Raising a lower bound with T1 and T2 operators, a few at a time: 5 electrons in 6 orbitals of BeO⁺ at 2.30 Å

BeO⁺, with its nuclei 2.30 Å apart along z. We keep 5 electrons in 6 localized ROHF/cc-pVDZ orbitals of the doublet, and freeze the other 6. Filled in the mean field: 1 = px(O), 2 = σ(Be–O). Half filled: 3 = py(O). Empty: 4 = sp(Be), 5 = py(Be), 6 = σ*(Be–O).

Let a_p and b_p remove an up and a down electron from orbital p, and E_pq = a_p†a_q + b_p†b_q. Then H = Σ h_pq E_pq + ½ Σ (pq|rs) (E_pq E_rs − δ_qr E_ps) is defined by these rounded integrals, with h_pq = h_qp and (pq|rs) = (qp|rs) = (rs|pq). Any others are set to zero. That can drop small repulsion integrals, apart from their mean field, which we add to h. With that and the rounding, this H is only a model of the active space. Energies are in millihartree.
h11 = −3215, h22 = −2692, h33 = −3258, h44 = −1311, h55 = −1367, h66 = −2357, h24 = 139, h26 = 766, h35 = 117, h46 = 55
(11|11) = 787, (11|22) = 511, (11|33) = 723, (11|44) = 193, (11|55) = 209, (11|66) = 483, (22|22) = 493, (22|33) = 518, (22|44) = 264, (22|55) = 285, (22|66) = 455, (33|33) = 820, (33|44) = 193, (33|55) = 212, (33|66) = 490, (44|44) = 407, (44|55) = 333, (44|66) = 265, (55|55) = 366, (55|66) = 291, (66|66) = 438
(12|12) = 27, (13|13) = 40, (14|14) = 2, (16|16) = 21, (23|23) = 26, (24|24) = 25, (25|25) = 27, (26|26) = 166, (34|34) = 2, (35|35) = 5, (36|36) = 21, (45|45) = 27, (46|46) = 17, (56|56) = 40
(11|24) = −32, (11|26) = −226, (11|35) = −41, (11|46) = −35, (22|24) = −41, (22|26) = −110, (22|35) = −17, (22|46) = −38, (33|24) = −32, (33|26) = −234, (33|35) = −49, (33|46) = −36, (44|24) = 25, (44|26) = 58, (44|35) = 6, (44|46) = 19, (55|24) = 2, (55|26) = 66, (55|35) = 9, (55|46) = 3, (66|24) = −29, (66|26) = −96, (66|35) = −16, (66|46) = −30
(12|16) = −20, (13|15) = −3, (14|16) = −2, (23|25) = 4, (23|36) = −21, (23|56) = 8, (24|46) = 19, (25|34) = −2, (25|36) = 3, (25|45) = 12, (25|56) = 33, (26|35) = 24, (26|46) = 8, (34|36) = −2, (45|56) = 14

E₀ is the lowest energy of this finite-basis H for 5 electrons with total spin 1/2. ⟨H⟩ is linear in the moments γ_pq = ⟨E_pq⟩ and Γ(pq|rs) = ⟨E_pq E_rs⟩ − δ_qr γ_ps, the spin-free one- and two-electron reduced density matrices (RDMs). As H is real, we can take the state to be real, with γ_pq = γ_qp and Γ(pq|rs) = Γ(rs|pq) = Γ(qp|sr). Minimizing ⟨H⟩ over all values of the moments that meet a chosen set of necessary conditions is a semidefinite program, and gives a lower bound (the variational 2-RDM method, or bootstrap).

Our operators are the excitations E_pq, the triplet excitations M_pq = √6 b_p†a_q, the singlet pairs S_pq = b_q a_p + b_p a_q, the triplet pairs T_pq = √6 a_q a_p, the hole pairs S† and T†, and c_p = √2 a_p and c†. The square roots only clear fractions. Averaging a state over all directions of its spin leaves γ and Γ unchanged, so we always do so, for trial states too. Then γ and Γ determine the averages of our operators' products, through ⟨a_p†a_q⟩ = γ_pq/2, ⟨a_p†b_r†b_s a_q⟩ = [2Γ(pq|rs) + Γ(ps|rq)]/6 and ⟨a_p†a_r†a_s a_q⟩ = [Γ(pq|rs) − Γ(ps|rq)]/6, and the same with a and b exchanged.

The N-representability conditions that we impose are:
- Sum rules, two for the number of electrons and one for the total spin: Σ γ_pp = 5, Σ_r Γ(pq|rr) = 4γ_pq and Σ Γ(pq|qp) = −4.
- The square O†O has ⟨O†O⟩ ≥ 0 for every real combination O of the operators in a chosen basis, so that their moment matrix ⟨A†B⟩ is positive semidefinite. It has a block for each type of operator, and the constant 1 counts as type E. Complete blocks give the P (S, T), Q (S†, T†) and G (E, M) conditions.

For a cubic operator O, the three-body terms cancel in the anticommutator {O†, O} = O†O + OO†, which we take as its square. So ⟨{O†, O}⟩ ≥ 0 is one more condition on the same moments (Erdahl). Cubic operators in the basis get blocks of their own, with entries ⟨{A†, B}⟩. The blocks Ec and Ma hold the products E_pq c_r (spin 1/2) and M_pq a_r (spin 3/2), and if complete they give the T2 condition. Sc and Ta hold S_pq c_r (spin 1/2) and T_pq a_r (spin 3/2), and give T1. Not all are independent, as S_pq c_r + S_qr c_p + S_rp c_q = 0. As in the T2′ condition, block Ec can also take linear operators L′ and L″, through ⟨(O + L′)†(O + L′) + (O + L″)(O + L″)†⟩ ≥ 0. We still write this as ⟨{O†, O}⟩, counting L′ and L″ among O's terms and marking them, as in c1′ and c1″.

This H is small enough to diagonalize, so we do that first. To make a trial state, we take the main kets of the exact lowest state, and optimize and round their amplitudes. This trial state, which we don't normalize, gives an upper bound. In its kets, pq creates the singlet pair a_p†b_q† + a_q†b_p†, pp creates a_p†b_p†, and a lone p creates a_p†.
ψ = 200|22 36 1⟩ + 151|22 34 1⟩ + 104|23 66 1⟩ + 98|13 22 6⟩ − 79|26 34 1⟩ + 74|13 22 4⟩ + 51|13 66 2⟩ − 42|13 26 4⟩ − 34|24 36 1⟩ − 17|13 24 6⟩ + 16|23 44 1⟩ + 8|13 44 2⟩ − 8|36 44 1⟩ − 7|12 36 4⟩ + 7|34 66 1⟩ − 4|13 44 6⟩ + 4|13 66 4⟩ − 4|15 33 2⟩ − 4|22 56 1⟩ + 2|14 22 5⟩ − 2|22 45 1⟩ + 2|23 55 1⟩ − 2|33 56 1⟩ + |16 55 3⟩ − |25 46 1⟩ + |45 66 1⟩
Its energy is U ≈ −9457.575. The orbitals hold 1.00, 1.75, 1.00, 0.39, 0.00 and 0.85 electrons, each rounded separately. By the gap we mean U minus the lower bound, and by a gain or loss a rise or fall of the lower bound. We also use E₀ to judge our progress and decide when to stop.

We start with every linear and quadratic operator in the basis. The bound is then −9468.39.

At each step we look for single operators or small groups that would rule out the current minimizer, and shortlist them, mainly by cheap estimates that use ψ. We try each candidate by solving again, and keep the one that raises the bound most per operator. Those that we show or work through are picked afterwards: the winner, and a sample that favours large gains and violations. Choices are made before rounding, and ties or very near ties are broken arbitrarily. Gains, losses and computed bounds follow from the rounded gaps, so a very small gain or loss shows as zero. Moments, matrix entries, weights and other diagnostics are each rounded from unrounded values, so they can disagree in the last digits, or show as zero when small. Numbers are computed in floating point unless they are called proved. Proved bounds are rounded outwards, and the windows between them come from the printed numbers. By the minimizer we mean the optimal moments, taken near their analytic centre if they aren't unique.

The dual solution is a certificate: it writes ⟨H⟩ as the bound plus nonnegative terms, such as weighted squares. A term's slack is its value in ψ, so the slacks add up to the gap and show where the bound, or ψ, falls short. In a tight certificate, an operator's square can therefore have a large weight only if the operator nearly annihilates ψ. A certificate's split into squares isn't unique, so squares that we quote in different places can come from different splits. If a square averages to −v at the minimizer, forcing it up to zero should raise the bound by about kv²/2, where k is its stiffness. A new operator often gains more than that, since it allows other squares too. One extra solve gives the stiffness of every square: 1/k = gᵀ(∇²Φ)⁻¹g, where g is the gradient of that average with respect to the independent moments, and Φ = −μ Σ log det is the interior-point solver's barrier, summed over the blocks and scalar inequalities, at the central path's point with μ = gap/200.

Step 1. The gap is 10.81. We try 13 candidates, and show 9.
Slack in each block or other part of the certificate, leaving out any that rounds to zero: E 4.2, M 3.9, S 0.7, S† 0.6, T 1.0, T† 0.4.
Terms with most slack, taking at most one from each block: the square of M26 + 0.66 M22 + 0.47 M64 + 0.38 M35 + … with weight 14 has 3.2; the square of E26 + 0.98 E44 + 0.92 E55 − 1.4 + … with weight 157 has 3.0.
(a) The minimizer has Γ(11|22) = 2.21 (1.75 in ψ). For A = E21c1,
⟨{A†, A}⟩ = γ22 + Γ(11|11) − Γ(11|22) = −0.019
So O = A has ⟨{O†, O}⟩ = −0.019, against 0 in ψ.
Adding E21c1 would give the enlarged matrix the lowest eigenvalue −0.019, whose eigenvector's square has stiffness 170, which suggests a gain of 0.03. It gains 0.05.
(b) The minimizer has Γ(22|66) = 0.61 (1.33 in ψ) and Γ(22|44) = 0.32 (0.66 in ψ). For A = T24a6,
⟨{A†, A}⟩ = 6 − 3γ22 − 3γ44 − 3γ66 + Γ(22|44) + Γ(22|66) − Γ(24|42) − Γ(26|62) + Γ(44|66) − Γ(46|64) = −0.040
So O = A has ⟨{O†, O}⟩ = −0.040, against 0.0036 in ψ.
Adding T24a6 would give eigenvalue −0.040 and stiffness 730, so we expect 0.58. It gains 0.52.
Gains from other candidates: M11a2, M22a6 and M32a3 → 0.50; S11c2, S22c4 and S66c2 → 0.64; S22c4, S33c2 and S66c2 → 0.63; S22c4 and S66c2 → 0.53; S24c6 → 0.02; S66c2 → 0.01; T23a4, T23a6 and T34a6 → 0.08.
We keep T24a6, which takes three electrons from σ(Be–O), sp(Be) and σ*(Be–O).

Step 2. The gap is 10.29. We try 29 candidates, and show 6.
Gains from some candidates: M11a2, M22a6 and M32a3 → 0.22; M11a3, M22a3 and M23a4 → 0.03; S22c4, S33c2 and S66c2 → 0.66; S22c4 and S66c2 → 0.57; S22c6 and S66c2 → 0.31; T23a4, T23a6 and T34a6 → 0.07.
A larger group can help where its members can't. So when progress is slow, we may also add many of a block's operators at once, and repeatedly drop those that the certificate needs least. Of the groups along the way that are small enough for one step (never over 14) and keep over 15% of the gain that the pruning starts with, we take the one that gains most per operator. Blocks that are hardly violated or lack fewer than four operators are left out. A dash means that the operators added gain too little to be worth pruning, or that pruning left no such group. In blocks Ec, Ma and Sc the pruning starts from only 64 of the missing operators.
block | lowest eigenvalue if complete | missing operators | gain from all | group left by pruning | its gain | per operator
Ec | −0.13 | 228 | 8.64 | E11c6, E16c1, E22c6, E26c2, E26c6, E33c2, E33c6, E36c3, E42c6, E66c6, c6′, c2″, c6″ | 1.48 | 0.11
Ma | −0.12 | 90 | 2.48 | M11a2, M22a6, M32a3, M42a4, M44a6, M62a4, M64a6 | 1.22 | 0.17
Sc | −0.22 | 90 | 2.77 | S22c4, S66c2 | 0.57 | 0.29
Ta | −0.041 | 19 | 0.11 | – | – | –
We keep S22c4 and S66c2.

Step 3. The gap is 9.72. We try 49 candidates, and show 5.
Gains from some candidates: E11c2, E21c1 and c2′ → 0.05; S11c2 → 0.11; S66c4 → 0.17; T23a4 and T23a6 → 0.03; T23a4, T23a6 and T34a6 → 0.05.
We again add many operators at once and prune them. In blocks Ec, Ma and Sc the pruning starts from only 64 of the missing operators.
block | lowest eigenvalue if complete | missing operators | gain from all | group left by pruning | its gain | per operator
Ec | −0.12 | 228 | 8.07 | E11c6, E16c1, E22c6, E26c2, E26c6, E33c2, E33c6, E36c3, E66c6, c6′, c2″, c6″ | 0.98 | 0.082
Ma | −0.11 | 90 | 2.04 | M11a2, M11a4, M11a6, M22a6, M24a6, M32a3, M33a4, M33a6, M42a6, M44a6, M62a4, M62a6, M64a6 | 1.32 | 0.10
Sc | −0.10 | 88 | 2.20 | S11c2, S11c4, S22c6, S33c2, S44c6, S66c4 | 0.82 | 0.14
Ta | −0.033 | 19 | 0.10 | – | – | –
We keep S66c4, which takes three electrons from sp(Be) and σ*(Be–O).

Step 4. The gap is 9.55. We try 49 candidates, and show 11.
(a) The minimizer has Γ(22|66) = 0.57 (1.33 in ψ) and Γ(22|26) = −0.15 (−0.48 in ψ; coefficient −220 in ⟨H⟩). For A = S22c6, B = S26c4, C = S22c4 and D = S66c4,
⟨{A†, A}⟩ = 8 − 8γ22 − 4γ66 + 4Γ(22|22) + 4Γ(22|66) = 0.833
⟨{A†, B}⟩ = 2γ24 − 2Γ(22|24) + 2Γ(26|64) = −0.316, ⟨{B†, B}⟩ = 4 − 2γ22 − 2γ44 − 2γ66 + Γ(22|44) + 2Γ(22|66) + 2Γ(26|62) + Γ(44|66) = 0.147
⟨{A†, C}⟩ = −4γ46 + 4Γ(22|46) = 0.581, ⟨{B†, C}⟩ = −4γ26 + 4Γ(22|26) + 2Γ(26|44) = −0.215, ⟨{C†, C}⟩ = 8 − 8γ22 − 4γ44 + 4Γ(22|22) + 4Γ(22|44) = 1.02
⟨{A†, D}⟩ = −4Γ(24|26) = 0.16, ⟨{B†, D}⟩ = −4γ26 + 2Γ(26|44) + 4Γ(26|66) = 0.16, ⟨{C†, D}⟩ = 4Γ(26|26) = −1.46, ⟨{D†, D}⟩ = 8 − 4γ44 − 8γ66 + 4Γ(44|66) + 4Γ(66|66) = 4.24
So O = A + B − 0.8C − 0.3D has ⟨{O†, O}⟩ = −0.10, against 0.013 in ψ.
Adding S22c6 and S26c4 would give eigenvalue −0.040 and stiffness 430, so we expect 0.34. They gain 0.33, and separately they gain 0.12 and 0.04.
(b) The minimizer has Γ(26|62) = −0.24 (−0.54 in ψ; coefficient 166 in ⟨H⟩) and Γ(22|22) = 1.63 (1.51 in ψ). For A = M22a6, B = M11a2 and C = M32a3,
⟨{A†, A}⟩ = 3γ22 − 3Γ(22|22) − Γ(22|66) − 2Γ(26|62) = 0.253
⟨{A†, B}⟩ = Γ(11|26) + 2Γ(12|61) = 0.73, ⟨{B†, B}⟩ = 3γ11 − 3Γ(11|11) − Γ(11|22) − 2Γ(12|21) = 2.24
⟨{A†, C}⟩ = −2Γ(23|36) − Γ(26|33) = −0.48, ⟨{B†, C}⟩ = Γ(11|33) + 2Γ(13|31) = −0.42, ⟨{C†, C}⟩ = 3γ33 − Γ(22|33) − 2Γ(23|32) − 3Γ(33|33) = 1.59
So O = A − 0.3B + 0.2C has ⟨{O†, O}⟩ = −0.061, against 0.31 in ψ.
Adding M11a2, M22a6 and M32a3 would give eigenvalue −0.058 and stiffness 140, so we expect 0.24. They gain 0.16, though none of them helps alone.
Gains from other candidates: E11c2, E21c1 and E22c2 → 0.07; E21c1 → 0.04; S11c2 → 0.14; S11c4 and S11c6 → 0.09; S11c6 and S22c6 → 0.15; S22c6 → 0.12; S33c2 → 0.11; S46c2 → 0.07; T23a5 and T34a5 → 0.05.
We keep S22c6 and S26c4. To see why S22c4 and S22c6 go together, note that S22c4|22 34 1⟩ = S22c6|22 36 1⟩. These kets have amplitudes 151 and 200 in ψ, so they cancel in S22c4 − 0.76 S22c6. Its square averages to 0.009 in ψ, against 1.1 for S22c4 alone. The new certificate has S22c6 in the square of S22c4 − 0.91 S22c6 − 0.89 S26c4 − 0.42 S66c2 + …, with weight 3.8, and its cross terms with S22c6 supply −27 of the coefficient −76 of Γ(22|46) in ⟨H⟩.

Step 5. The gap is 9.22. We try 43 candidates, and show 10.
(a) The minimizer has Γ(26|62) = −0.23 (−0.54 in ψ; coefficient 166 in ⟨H⟩) and Γ(22|22) = 1.64 (1.51 in ψ). For A = M22a6, B = M11a2 and C = M33a6,
⟨{A†, A}⟩ = 3γ22 − 3Γ(22|22) − Γ(22|66) − 2Γ(26|62) = 0.218
⟨{A†, B}⟩ = Γ(11|26) + 2Γ(12|61) = 0.698, ⟨{B†, B}⟩ = 3γ11 − 3Γ(11|11) − Γ(11|22) − 2Γ(12|21) = 2.19
⟨{A†, C}⟩ = −Γ(22|33) − 2Γ(23|32) = −0.27, ⟨{B†, C}⟩ = 0, ⟨{C†, C}⟩ = 3γ33 − 3Γ(33|33) − Γ(33|66) − 2Γ(36|63) = 1.73
So O = A − 0.3B + 0.2C has ⟨{O†, O}⟩ = −0.043, against 0.27 in ψ.
Adding M11a2, M22a6 and M33a6 would give eigenvalue −0.042 and stiffness 76, so we expect 0.07. They gain 0.05, though none of them helps alone.
(b) The minimizer has Γ(22|66) = 0.58 (1.33 in ψ) and γ46 = 0.25 (0.52 in ψ; coefficient 110 in ⟨H⟩). For A = S22c4, B = S22c6, C = S66c4 and D = S44c6,
⟨{A†, A}⟩ = 8 − 8γ22 − 4γ44 + 4Γ(22|22) + 4Γ(22|44) = 1.042
⟨{A†, B}⟩ = −4γ46 + 4Γ(22|46) = 0.563, ⟨{B†, B}⟩ = 8 − 8γ22 − 4γ66 + 4Γ(22|22) + 4Γ(22|66) = 0.877
⟨{A†, C}⟩ = 4Γ(26|26) = −1.482, ⟨{B†, C}⟩ = −4Γ(24|26) = 0.185, ⟨{C†, C}⟩ = 8 − 4γ44 − 8γ66 + 4Γ(44|66) + 4Γ(66|66) = 4.25
⟨{A†, D}⟩ = −4Γ(24|26) = 0.185, ⟨{B†, D}⟩ = 4Γ(24|24) = −0.281, ⟨{C†, D}⟩ = 4γ46 − 4Γ(44|46) − 4Γ(46|66) = 0.71, ⟨{D†, D}⟩ = 8 − 8γ44 − 4γ66 + 4Γ(44|44) + 4Γ(44|66) = 4.71
So O = A − 0.8B + 0.4C − 0.15D has ⟨{O†, O}⟩ = −0.024, against 0.10 in ψ.
Adding S44c6 would give eigenvalue −0.022 and stiffness 260, so we expect 0.06. It gains 0.15.
Gains from other candidates: M11a2, M22a6 and M32a3 → 0.20; M22a3, M23a4 and M42a3 → 0.00; S11c2 → 0.13; S11c4 → 0.14; S11c4 and S11c6 → 0.26; S33c2 → 0.12; S45c3 → 0.02; T23a5 and T34a5 → 0.07.
We keep S44c6, which takes three electrons from sp(Be) and σ*(Be–O).

Step 6. The gap is 9.07. We try 46 candidates, and show 13.
(a) The minimizer has Γ(26|62) = −0.25 (−0.54 in ψ; coefficient 166 in ⟨H⟩) and Γ(22|22) = 1.64 (1.51 in ψ). For A = M22a6, B = M11a2 and C = M32a3,
⟨{A†, A}⟩ = 3γ22 − 3Γ(22|22) − Γ(22|66) − 2Γ(26|62) = 0.219
⟨{A†, B}⟩ = Γ(11|26) + 2Γ(12|61) = 0.70, ⟨{B†, B}⟩ = 3γ11 − 3Γ(11|11) − Γ(11|22) − 2Γ(12|21) = 2.22
⟨{A†, C}⟩ = −2Γ(23|36) − Γ(26|33) = −0.46, ⟨{B†, C}⟩ = Γ(11|33) + 2Γ(13|31) = −0.45, ⟨{C†, C}⟩ = 3γ33 − Γ(22|33) − 2Γ(23|32) − 3Γ(33|33) = 1.67
So O = A − 0.3B + 0.2C has ⟨{O†, O}⟩ = −0.064, against 0.31 in ψ.
Adding M11a2, M22a6 and M32a3 would give eigenvalue −0.061 and stiffness 130, so we expect 0.24. They gain 0.16, though none of them helps alone.
(b) The minimizer has Γ(22|66) = 0.60 (1.33 in ψ) and Γ(22|44) = 0.31 (0.66 in ψ). For A = S24c6, B = S26c4, C = S22c6 and D = S44c6,
⟨{A†, A}⟩ = 4 − 2γ22 − 2γ44 − 2γ66 + 2Γ(22|44) + Γ(22|66) + 2Γ(24|42) + Γ(44|66) = 0.017
⟨{A†, B}⟩ = −2 + γ22 + γ44 + γ66 − Γ(22|44) − Γ(22|66) − Γ(24|42) − Γ(26|62) + Γ(46|64) = −0.017, ⟨{B†, B}⟩ = 4 − 2γ22 − 2γ44 − 2γ66 + Γ(22|44) + 2Γ(22|66) + 2Γ(26|62) + Γ(44|66) = 0.160
⟨{A†, C}⟩ = −4γ24 + 4Γ(22|24) + 2Γ(24|66) = 0.081, ⟨{B†, C}⟩ = 2γ24 − 2Γ(22|24) + 2Γ(26|64) = −0.320, ⟨{C†, C}⟩ = 8 − 8γ22 − 4γ66 + 4Γ(22|22) + 4Γ(22|66) = 0.93
⟨{A†, D}⟩ = −4γ24 + 4Γ(24|44) + 2Γ(24|66) = −0.32, ⟨{B†, D}⟩ = 2γ24 − 2Γ(24|44) − 2Γ(24|66) − 2Γ(26|64) = 0.44, ⟨{C†, D}⟩ = 4Γ(24|24) = −0.25, ⟨{D†, D}⟩ = 8 − 8γ44 − 4γ66 + 4Γ(44|44) + 4Γ(44|66) = 4.61
So O = A − 0.6B − 0.3C + 0.1D has ⟨{O†, O}⟩ = −0.041, against 0.039 in ψ.
Adding S24c6 would give eigenvalue −0.033 and stiffness 170, so we expect 0.09. It gains 0.14.
Gains from other candidates: M11a2, M22a6 and M33a6 → 0.04; M11a3, M22a3 and M42a3 → 0.00; M22a3, M23a4 and M42a3 → 0.00; S11c4 → 0.13; S11c4 and S11c6 → 0.27; S33c2 → 0.12; S33c5 and S66c5 → 0.00; S35c4 → 0.05; S45c3 → 0.02; S46c2 → 0.14; T23a5 and T34a5 → 0.08.
We keep S24c6, which takes three electrons from σ(Be–O), sp(Be) and σ*(Be–O). The new certificate has S24c6 in the square of S24c6 − 0.28 S26c4 − 0.11 S22c6 + 0.09 S44c6 + …, with weight 9.4, and its cross terms with S24c6 supply 5.2 of the coefficient 25 of Γ(24|42) in ⟨H⟩.

Step 7. The gap is 8.93. We try 40 candidates, and show 11.
(a) The minimizer has γ11 = 1.14 (1.00 in ψ) and Γ(11|46) = 0.24 (0.52 in ψ; coefficient −70 in ⟨H⟩). For A = S11c4 and B = S11c6,
⟨{A†, A}⟩ = 8 − 8γ11 − 4γ44 + 4Γ(11|11) + 4Γ(11|44) = −0.03
⟨{A†, B}⟩ = −4γ46 + 4Γ(11|46) = −0.08, ⟨{B†, B}⟩ = 8 − 8γ11 − 4γ66 + 4Γ(11|11) + 4Γ(11|66) = 0.01
So O = A + 0.8B has ⟨{O†, O}⟩ = −0.15, against 0 in ψ.
Adding S11c4 and S11c6 would give eigenvalue −0.12 and stiffness 21, so we expect 0.15. They gain 0.33, and separately they gain 0.12 and 0.11.
(b) The minimizer has Γ(26|62) = −0.23 (−0.54 in ψ; coefficient 166 in ⟨H⟩) and Γ(22|22) = 1.64 (1.51 in ψ). For A = M22a6, B = M11a2 and C = M32a3,
⟨{A†, A}⟩ = 3γ22 − 3Γ(22|22) − Γ(22|66) − 2Γ(26|62) = 0.208
⟨{A†, B}⟩ = Γ(11|26) + 2Γ(12|61) = 0.71, ⟨{B†, B}⟩ = 3γ11 − 3Γ(11|11) − Γ(11|22) − 2Γ(12|21) = 2.33
⟨{A†, C}⟩ = −2Γ(23|36) − Γ(26|33) = −0.41, ⟨{B†, C}⟩ = Γ(11|33) + 2Γ(13|31) = −0.45, ⟨{C†, C}⟩ = 3γ33 − Γ(22|33) − 2Γ(23|32) − 3Γ(33|33) = 1.58
So O = A − 0.3B + 0.2C has ⟨{O†, O}⟩ = −0.055, against 0.31 in ψ.
Adding M11a2, M22a6 and M32a3 would give eigenvalue −0.052 and stiffness 120, so we expect 0.16. They gain 0.11, though none of them helps alone.
(c) The minimizer has γ11 = 1.14 (1.00 in ψ) and Γ(11|44) = 0.18 (0.39 in ψ). For A = S11c4 and B = S66c4,
⟨{A†, A}⟩ = 8 − 8γ11 − 4γ44 + 4Γ(11|11) + 4Γ(11|44) = −0.026
⟨{A†, B}⟩ = 4Γ(16|16) = −0.25, ⟨{B†, B}⟩ = 8 − 4γ44 − 8γ66 + 4Γ(44|66) + 4Γ(66|66) = 4.20
So O = A + 0.1B has ⟨{O†, O}⟩ = −0.034, against 0.011 in ψ.
Adding S11c4 would give eigenvalue −0.054 and stiffness 50, so we expect 0.07. It gains 0.12.
Gains from other candidates: E21c1 → 0.08; M11a2, M22a6 and M33a6 → 0.05; S11c2 → 0.14; S23c5 → 0.02; S33c2 → 0.13; S45c3 → 0.02; T23a4, T23a6 and T45a6 → 0.07; T23a5 and T34a5 → 0.10.
We keep S11c4 and S11c6. The new certificate has S11c4 in the square of S22c4 − 0.93 S22c6 − 0.68 S26c4 + 0.59 S11c4 + 0.42 S66c4 + …, with weight 3.3, and its cross terms with S11c4 supply 6.5 of the coefficient 21 of Γ(16|16) in ⟨H⟩.

Step 8. The gap is 8.60. We try 33 candidates, and show 9.
(a) The minimizer has Γ(22|66) = 0.64 (1.33 in ψ). For A = S66c2, B = S22c4, C = S33c2 and D = S66c4,
⟨{A†, A}⟩ = 8 − 4γ22 − 8γ66 + 4Γ(22|66) + 4Γ(66|66) = 0.160
⟨{A†, B}⟩ = −4Γ(26|46) = 0.360, ⟨{B†, B}⟩ = 8 − 8γ22 − 4γ44 + 4Γ(22|22) + 4Γ(22|44) = 1.049
⟨{A†, C}⟩ = 4Γ(36|36) = −0.303, ⟨{B†, C}⟩ = −4Γ(23|43) = 0.00, ⟨{C†, C}⟩ = 8 − 4γ22 − 8γ33 + 4Γ(22|33) + 4Γ(33|33) = 2.70
⟨{A†, D}⟩ = −4γ24 + 4Γ(24|66) = −0.194, ⟨{B†, D}⟩ = 4Γ(26|26) = −1.33, ⟨{C†, D}⟩ = 0, ⟨{D†, D}⟩ = 8 − 4γ44 − 8γ66 + 4Γ(44|66) + 4Γ(66|66) = 4.01
So O = A − 0.5B + 0.1C − 0.1D has ⟨{O†, O}⟩ = −0.025, against 0.039 in ψ.
Adding S33c2 would give eigenvalue −0.026 and stiffness 210, so we expect 0.07. It gains 0.16.
(b) The minimizer has Γ(26|62) = −0.25 (−0.54 in ψ; coefficient 166 in ⟨H⟩) and Γ(22|22) = 1.63 (1.51 in ψ). For A = M22a6, B = M11a2 and C = M32a3,
⟨{A†, A}⟩ = 3γ22 − 3Γ(22|22) − Γ(22|66) − 2Γ(26|62) = 0.213
⟨{A†, B}⟩ = Γ(11|26) + 2Γ(12|61) = 0.69, ⟨{B†, B}⟩ = 3γ11 − 3Γ(11|11) − Γ(11|22) − 2Γ(12|21) = 2.45
⟨{A†, C}⟩ = −2Γ(23|36) − Γ(26|33) = −0.44, ⟨{B†, C}⟩ = Γ(11|33) + 2Γ(13|31) = −0.48, ⟨{C†, C}⟩ = 3γ33 − Γ(22|33) − 2Γ(23|32) − 3Γ(33|33) = 1.53
So O = A − 0.2B + 0.2C has ⟨{O†, O}⟩ = −0.041, against 0.26 in ψ.
Adding M11a2, M22a6 and M32a3 would give eigenvalue −0.040 and stiffness 140, so we expect 0.11. They gain 0.07, though none of them helps alone.
Gains from other candidates: S11c3, S33c5 and S66c5 → 0.00; S33c4 → 0.06; S35c2 → 0.06; S35c4 → 0.03; S55c4 → 0.03; T23a5 → 0.02; T35a6 → 0.01.
We keep S33c2, which takes three electrons from σ(Be–O) and py(O).

With 11 operators added, the bound is −9466.02 and the gap is 8.44. We stop here, after trying two more steps and undoing them, because they gain little per operator. The first one's best candidate, M11a2, M22a4, M22a6, M32a3 and M62a6, would gain 0.59, which is only 0.12 per operator. Adding many operators at once and pruning them gives no better small group.

To judge what completing one block would gain, we can add up kv²/2 over the negative eigenvectors that it would have at the last minimizer:
block | lowest eigenvalue | Σ kv²/2 | gain
Ec | −0.094 | 5.0 | 7.06
Ma | −0.11 | 3.1 | 1.75
Sc | −0.047 | 0.48 | 0.92
Ta | −0.0028 | 0.01 | 0.01
Completing every cubic block would leave a gap of 1.304.

To see which of the first 7 choices still matter, we take each out of the final basis in turn:
operators | gain when added | loss if removed now
T24a6 | 0.52 | 0.05
S22c4, S66c2 | 0.57 | 1.55
S66c4 | 0.17 | 0.62
S22c6, S26c4 | 0.33 | 0.69
S44c6 | 0.15 | 0.29
S24c6 | 0.14 | 0.21
S11c4, S11c6 | 0.33 | 0.36

The sum-of-squares certificate for the conditions that we chose, rounded to rational numbers and verified in exact arithmetic, proves E₀ ≥ −9466.02. These are some of its main squares:
weight | operator | slack
149 | E26 + 0.98 E55 + 0.96 E44 − 1.3 + … | 2.8
23 | T24 − 0.76 T26 + … | 0.1
12 | M26 + 0.66 M22 + 0.54 M35 + 0.49 M64 + … | 2.3
14 | S24c6 − 0.16 S26c4 − 0.15 S22c4 + 0.09 S44c6 + … | 0.1
8.6 | S66c2 − 0.73 S22c4 − 0.21 S66c4 + 0.16 S22c6 + … | 0.4
2.8 | S22c6 − 0.97 S22c4 + 0.77 S26c4 − 0.61 S11c4 + … | 0.04
The operator T24 − 0.6 T26 takes an electron from the combination of orbitals φ4 − 0.6φ6 (where φ_p is orbital p), which holds only 0.06 electrons. So its square averages to only 0.045 in ψ, against 1.0 for T24 alone.
Since M35 takes an electron from the nearly empty py(Be), it nearly annihilates ψ, and its square averages to only 0.0017 there.
Note that S66c2|23 66 1⟩ = S22c4|22 34 1⟩. These kets have amplitudes 104 and 151 in ψ, so they cancel in S66c2 − 0.69 S22c4. Its square averages to 0.0080 in ψ, against 0.53 for S66c2 alone.

With the trial state, we have proved −9466.02 ≤ E₀ ≤ −9457.57, a window of 8.45. Our earlier diagonalization gave E₀ ≈ −9457.80, so the lower bound is off by 8.22 and the upper by 0.23.